Replacing the long-range repulsion in a C₁₁H₁₁ radical with one hexagon by a short-range lower bound

The molecule is C₁₁H₁₁, with the SMILES [CH2]C(=C)C=Cc1ccccc1. Its 11 carbons, numbered in that order, have one π orbital each, and the 11 bonds are 1–2–3, 4–5–…–11, 2–4 and 6–11. The Hamiltonian is H = −t Σ hᵢⱼ + U Σ nᵢ↑nᵢ↓ + Σ Vᵢⱼ(nᵢ − 1)(nⱼ − 1), where hᵢⱼ = Σσ (c†ᵢσ cⱼσ + h.c.) hops along a bond. Here t = 2.4 eV and U = 11.26 eV. The geometry is idealized as flat, with bonds of 1.4 Å, regular rings, radial bonds from the rings and 120° angles in the chains; 1–2–4–5, 2–4–5–6 and 4–5–6–11 are trans. The last sum has each pair of atoms once. At r Å apart, Vᵢⱼ is Ohno's form U/√(1 + (Ur/14.4)²) rounded to 0.01 eV, which at the shortest distances gives 7.59 eV at 1.40 Å, 5.25 eV at 2.425 Å and 4.68 eV at 2.80 Å.

E₀ is the lowest energy of this finite Pariser–Parr–Pople model with 11 π electrons. How much of the repulsion can a short-range model keep, while staying below it as an operator?

Bounds are rounded outwards (lower ones down, upper ones up), and the uniform repulsion W is rounded down. Errors come from the printed numbers.

Up to one-body terms the repulsion is ½Σᵢⱼ Vᵢⱼnᵢnⱼ, with Vᵢᵢ = U. Some of its rows are:
atom 1: 11.26, 7.59, 5.25, 5.25, 3.67, 2.87, 2.77, 2.20, 1.92, 1.95, 2.31
atom 2: 7.59, 11.26, 7.59, 7.59, 5.25, 3.67, 3.28, 2.51, 2.20, 2.31, 2.87
atom 3: 5.25, 7.59, 11.26, 5.25, 4.68, 3.28, 2.77, 2.20, 2.02, 2.20, 2.77
atom 4: 5.25, 7.59, 5.25, 11.26, 7.59, 5.25, 4.68, 3.28, 2.77, 2.87, 3.67
atom 5: 3.67, 5.25, 4.68, 7.59, 11.26, 7.59, 5.25, 3.67, 3.28, 3.67, 5.25
atom 6: 2.87, 3.67, 3.28, 5.25, 7.59, 11.26, 7.59, 5.25, 4.68, 5.25, 7.59

Put xᵢ = nᵢ − 1, so that Σxᵢ = 0; all eigenvalues below are on such neutral vectors. If V − W is positive semidefinite on them, dropping ½x·(V − W)x can only lower the energy. This is Onsager's argument, and it leaves the repulsion W and a one-body potential. The simpler model's ground state, tried in the full H, also gives an upper bound. A uniform on-site W can be as large as V's least eigenvalue, 1.765 eV, whose charge pattern is (0.05, −0.17, 0.09, 0.22, −0.30, 0.54, −0.40, 0.31, −0.28, 0.29, −0.34). With W = 1.76 eV, the dropped term's mean in H's numerical ground state is spread over V's eigenvectors as follows.

eigenvalue v | ⟨x²⟩ along it | ½(v − 1.76)⟨x²⟩
1.765 | 0.8547 | 0.002
2.140 | 0.6656 | 0.126
2.655 | 0.5433 | 0.243
3.074 | 0.5450 | 0.358
3.791 | 0.4946 | 0.502
5.879 | 0.2351 | 0.484
6.109 | 0.2391 | 0.520
8.992 | 0.2123 | 0.768
11.031 | 0.1581 | 0.733
22.052 | 0.0350 | 0.355

A small semidefinite program then chooses, for each of three ranges, a W that is positive semidefinite on neutral vectors and makes that mean nearly least, and V − W ⪰ 0 is checked exactly after rounding. The longest-ranged W is not shown. The table has each entry where some W isn't 0.

atom or pair | V | W on-site | W up to one bond
1 | 11.26 | 6.17 | 4.86
2 | 11.26 | 0.46 | 4.22
3 | 11.26 | 4.89 | 5.96
4 | 11.26 | 2.48 | 4.37
5 | 11.26 | 2.23 | 4.00
6 | 11.26 | 0.32 | 3.48
7 | 11.26 | 1.92 | 4.77
8 | 11.26 | 2.18 | 4.88
9 | 11.26 | 1.62 | 4.49
10 | 11.26 | 1.95 | 5.10
11 | 11.26 | 2.55 | 4.06
1–2 | 7.59 | 0 | 1.29
2–3 | 7.59 | 0 | 1.51
2–4 | 7.59 | 0 | 1.36
4–5 | 7.59 | 0 | 1.32
5–6 | 7.59 | 0 | 1.12
6–7 | 7.59 | 0 | 1.14
6–11 | 7.59 | 0 | 1.00
7–8 | 7.59 | 0 | 1.80
8–9 | 7.59 | 0 | 1.50
9–10 | 7.59 | 0 | 1.66
10–11 | 7.59 | 0 | 1.67

Each interacting model's energy is certified by Barta's inequality in Lieb's cone of spin-reflection-positive states, in about 3.5 s. The best determinant found gives −22.274 eV, which is 1.395 eV above the last row's upper bound. Errors are measured from that bound, as shares of this correlation energy.

W | largest eigenvalue of V − W | dropped term's mean in H's state | Σ⟨nᵢ↑nᵢ↓⟩ in the simpler model | E₀ ≥ | E₀ ≤ | lower bound's error
none (Hartree) | 22.05 | 7.597 | 2.62 | −32.819 | −21.857 | 656%
uniform on-site | 20.29 | 4.091 | 2.33 | −28.459 | −22.780 | 343%
on-site | 19.52 | 3.339 | 2.21 | −27.539 | −22.991 | 277%
up to one bond | 14.73 | 1.412 | 2.11 | −25.203 | −23.526 | 110%
up to two bonds | 7.13 | 0.488 | 2.03 | −24.189 | −23.634 | 37%
all of V | 0.00 | 0.000 | 1.99 | −23.670 | −23.669 | –

Cutting V off in the fluctuations x, while keeping the one-body potential, isn't safe. Taking U alone or U and the bonds' Vᵢⱼ as W leaves least eigenvalues of −9.50 and −11.10 eV in V − W, and gives energies of about −13.464 and −30.623 eV, the first of which is above E₀.